Weighted clusters for the spin-1/2 Heisenberg model on a 1/3-depleted face-centred cubic lattice, J = (−0.5, 0.3, 1, 1)

Spins 1/2 sit on an infinite face-centred cubic lattice with 1/3 of its sites removed. Its 3D cell has four sites (A1, A2, B1, B2), and B2(0,1,0) is B2 shifted by (0,1,0) cells. Each cell's 14 bonds form four symmetry classes:
class 1, J₁ = −0.5: A1–B2, A1–B2(0,1,0), A2–B1, A2–B1(0,−1,0) (making chains)
class 2, J₂ = 0.3: A1–A2, A1–A2(1,0,0), A1–A2(0,1,0), A1–A2(1,1,0) (making sheets)
class 3, J₃ = 1: A1–B1, A1–B1(1,0,0), A2–B2, A2–B2(−1,0,0) (making chains)
class 4, J₄ = 1: B1–B2(0,0,−1), B1–B2(−1,0,−1) (making chains)
H = Σ J Sᵢ·Sⱼ counts each bond once, with ħ = 1. Bound the ground-state energy per site, e.

Bounds are rounded outwards (lower ones down, upper ones up). Unless stated otherwise, gaps and percentages come from the printed numbers.

Let c₁, c₂, c₃, c₄ be the means of ⟨S·S⟩ over each class. Then e = −0.5 c₁ + 0.3 c₂ + c₃ + 0.5 c₄. Adding angular momenta shows −c₁ ≥ −1/4 on a bond, 2c₃ + c₄ ≥ −5/4 on a three-arm star (B1, A1, A1(−1,0,0), B2(0,0,−1)), 2c₂ + 2c₃ ≥ −3/2 on a four-arm star (A1, A2, B1, A2(1,0,0), B1(1,0,0)) and 2c₃ + 2c₄ ≥ −3/2 on a four-arm star (B1, A1, A1(−1,0,0), B2(0,0,−1), B2(−1,0,−1)). Multiplying by 0.5, 0.2, 0.15 and 0.15 and summing gives e ≥ −0.8250.

Any state bounds e from above. These repeat a unit along the given cell vectors, perhaps with commuting or disjoint gates on top, so that interval arithmetic can evaluate them on the infinite lattice.
optimized unit | repeated by | e ≤
four unentangled spins | (1,0,0) (0,1,0) (0,0,1) | −0.575 + 10⁻⁶
four spins with 14 commuting gates exp(−iθSᶻSᶻ), one a bond, in local axes | (1,0,0) (0,1,0) (0,0,1) | −0.6760
one 16-site cluster | (1,1,0) (1,0,1) (1,−2,−1) | −0.6613
one 16-site cluster joined by three 4-site gates | (2,−1,0) (0,2,0) (0,1,1) | −0.6764

For Anderson's cluster bound, spread one cell's total couplings, −2 for c₁, 1.2 for c₂, 4 for c₃ and 2 for c₄, over the matching terms in a cluster, to make an operator W. Averaged over its symmetry copies, ⟨W⟩ = 4e in the ground state, so e ≥ λ/4 for its lowest eigenvalue λ. The weights can be tuned, and other terms added with weights that cancel over equivalent places, since neither changes that average. These are six of 49 clusters tried with tuned weights, each the best trade-off of bound and simplicity in its size range, except V, picked as a weaker contrast:
I, B1 with five of its six neighbours: B1, A2, A1, A1(−1,0,0), B2(0,0,−1), B2(−1,0,−1)
II, a class-3 bond with six of its ten neighbours: A1, B1, B1(1,0,0), B2(0,0,−1), A1(−1,0,0), A2, A2(0,1,0), B2(−1,0,−1)
III, B1 with its six neighbours and four further sites: B1, A1, A1(−1,0,0), A2, A2(0,1,0), B2(0,0,−1), B2(−1,0,−1), B2, B2(−1,0,0), B2(0,1,0), B2(−1,1,0)
IV, B1 with its six neighbours and six further sites: B1, A1, A1(−1,0,0), A2, A2(0,1,0), B2(0,0,−1), B2(−1,0,−1), B1(1,0,0), B1(−1,0,0), A2(1,0,0), A2(−1,0,0), A2(1,1,0), A2(−1,1,0)
V, a class-2 square with seven of its 17 neighbours and two further sites: A1, A2, A1(−1,0,0), A2(0,1,0), B1, B1(0,1,0), B1(0,−1,0), B2, B2(−1,0,0), B2(0,1,0), B2(−1,1,0), B1(0,0,1), B1(0,1,1)
VI, B1 with its six neighbours and nine further sites: B1, B2(0,0,−1), B2(−1,0,−1), A2(0,0,−1), A1, A1(−1,0,0), A2, A2(0,1,0), B1(1,0,0), B1(−1,0,0), B1(0,1,0), B1(0,−1,0), A2(1,0,0), A2(−1,0,0), A2(1,1,0), A2(−1,1,0)

The table has certified lower bounds on e, with the number of free weights in brackets. The gap is from a row's best bound to the best trial state's energy, relative to that energy's magnitude, 0.6764.
cluster | sites | bonds by class | equal weights | tuned weights | added pair terms | added four-site terms | gap | seconds
I | 6 | 1+2+2+2 | −0.8406 | none free | none free | none free | 24% | <0.1
II | 8 | 2+4+3+3 | −0.8420 | −0.8015 (5) | −0.8015 (9) | −0.8015 (38) | 18% | 0.2
III | 11 | 6+4+6+2 | −0.7934 | −0.7601 (2) | −0.7601 (3) | none free | 12% | 0.2
IV | 13 | 6+8+4+4 | −0.7848 | −0.7525 (4) | −0.7406 (9) | not run | 9.5% | 0.8
V | 13 | 8+4+6+4 | −0.8519 | −0.8471 (3) | −0.8256 (8) | not run | 22% | 0.6
VI | 16 | 8+8+6+4 | −0.7777 | −0.7435 (6) | −0.7289 (14) | not run | 7.8% | 23
On VI, tuned weights close 34% of the gap from −0.7777 and added pair terms 14%. The 11 sites of III beat the 13 of V by 0.0655.

Number the sites of VI from 1 to 16. Each row's terms share its weight evenly.
for | terms | equal weight | mean in a ground state of that W | tuned weight
c₁ | 1–7, 1–8 | −0.5 | 0.206 | −2.218
c₁ | 7–12, 8–11 | −0.5 | 0.242 | −0.286
c₁ | 9–13, 9–15, 10–14, 10–16 | −1 | 0.211 | 0.504
c₂ | 5–7, 5–8, 6–7, 6–8 | 0.6 | −0.247 | 0.15
c₂ | 5–13, 5–15, 6–14, 6–16 | 0.6 | −0.259 | 1.05
c₃ | 1–5, 1–6 | 4/3 | −0.345 | 2.918
c₃ | 2–4, 3–4 | 4/3 | −0.462 | 0.344
c₃ | 5–9, 6–10 | 4/3 | −0.470 | 0.738
c₄ | 1–2, 1–3 | 1 | −0.325 | 1.826
c₄ | 2–9, 3–10 | 1 | −0.345 | 0.174
Equal weights let c₃ be −0.470 on 5–9 but −0.345 on the equivalent 1–5. Tuning gives these two terms the weights 0.37 and 1.5, and both means become −0.380 in a mixture of the tuned W's lowest states. For total Sᶻ = 2, 3, 4, 5, 6, W's lowest levels are −2.9738, −2.9738, −2.9738, −2.6080, −2.0716, and no other sector goes below the least of them. With these rounded weights, interval Cholesky factorization proves W ≥ −2.9738, so e ≥ −0.7435.

That optimum still tells apart operators that the lattice makes equivalent. Added terms equalize the sets (a), (b) and (c) in turn, each the best of up to four tried, using four of the eight further free weights.
set | added terms | mean just before its turn | weight
(a) | S·S on 1–13, 1–14, 1–15, 1–16 | 0.190 | −0.843
(a) | S·S on 7–9, 7–10, 8–9, 8–10 | 0.241 | 0.667
(a) | S·S on 11–15, 11–16, 12–13, 12–14 | 0.242 | 0.176
(b) | S·S on 1–9, 1–10 | 0.215 | −0.478
(b) | S·S on 2–3 | 0.243 | 0.478
(c) | S·S on 1–4 | 0.215 | −0.617
(c) | S·S on 2–5, 3–6 | 0.228 | 0.617
The ten earlier weights are now −1.768, −0.411, 0.179, 0.496, 0.704, 3.018, 0.247, 0.735, 1.886, 0.114. With this rounding, W ≥ −2.9295, so e ≥ −0.7324, a gain of 0.0111. With unrounded weights, the three steps bring 60%, 34% and 6% of the gain. The table's −0.7289 comes from a separate certificate, with all 14 free weights tuned to seven decimals.

The best lower bound is the table's entry for VI with added pair terms, whose certificate isn't printed. So −0.7289 ≤ e ≤ −0.6764, which is 0.1014 to 0.1539 below the unentangled state's −0.575. Quantum Monte Carlo on 1024 sites at temperature 1/40 gives an uncertified −0.6908 ± 0.0001, 73% of the way from the lower bound to the upper.
uncertified mean | optimum of cluster VI | best trial state | difference × coefficient in e
c₁ | 0.2253 | 0.2006 | 0.0124
c₂ | −0.2768 | −0.2235 | 0.0160
c₃ | −0.3725 | −0.3508 | 0.0217
c₄ | −0.3212 | −0.3166 | 0.0023
The last column adds up to 0.0524, which differs from cluster VI's gap of 0.0525 owing to rounding.

Retuning cluster IV, without added terms, at other values of J₄ gives these bounds, beside its uncertified means:
J₄ | e ≥ | c₁ | c₂ | c₃ | c₄
0.25 | −0.6339 | 0.22 | −0.26 | −0.41 | −0.28
0.5 | −0.6709 | 0.23 | −0.27 | −0.40 | −0.31
0.75 | −0.7107 | 0.23 | −0.28 | −0.39 | −0.33
1.25 | −0.7960 | 0.23 | −0.29 | −0.37 | −0.35
1.5 | −0.8409 | 0.23 | −0.29 | −0.36 | −0.36
2 | −0.9340 | 0.23 | −0.30 | −0.35 | −0.38
Used as a trial state at another J₄, the original ground state has energy e + (0.5 c₄)(J₄ − 1), which can't be below that row's bound. Since e ≤ −0.6764, J₄ = 2 gives c₄ ≥ (−0.9340 + 0.6764)/0.5 ≥ −0.516 and J₄ = 0.25 gives c₄ ≤ (−0.6339 + 0.6764)/(−0.375) ≤ −0.113.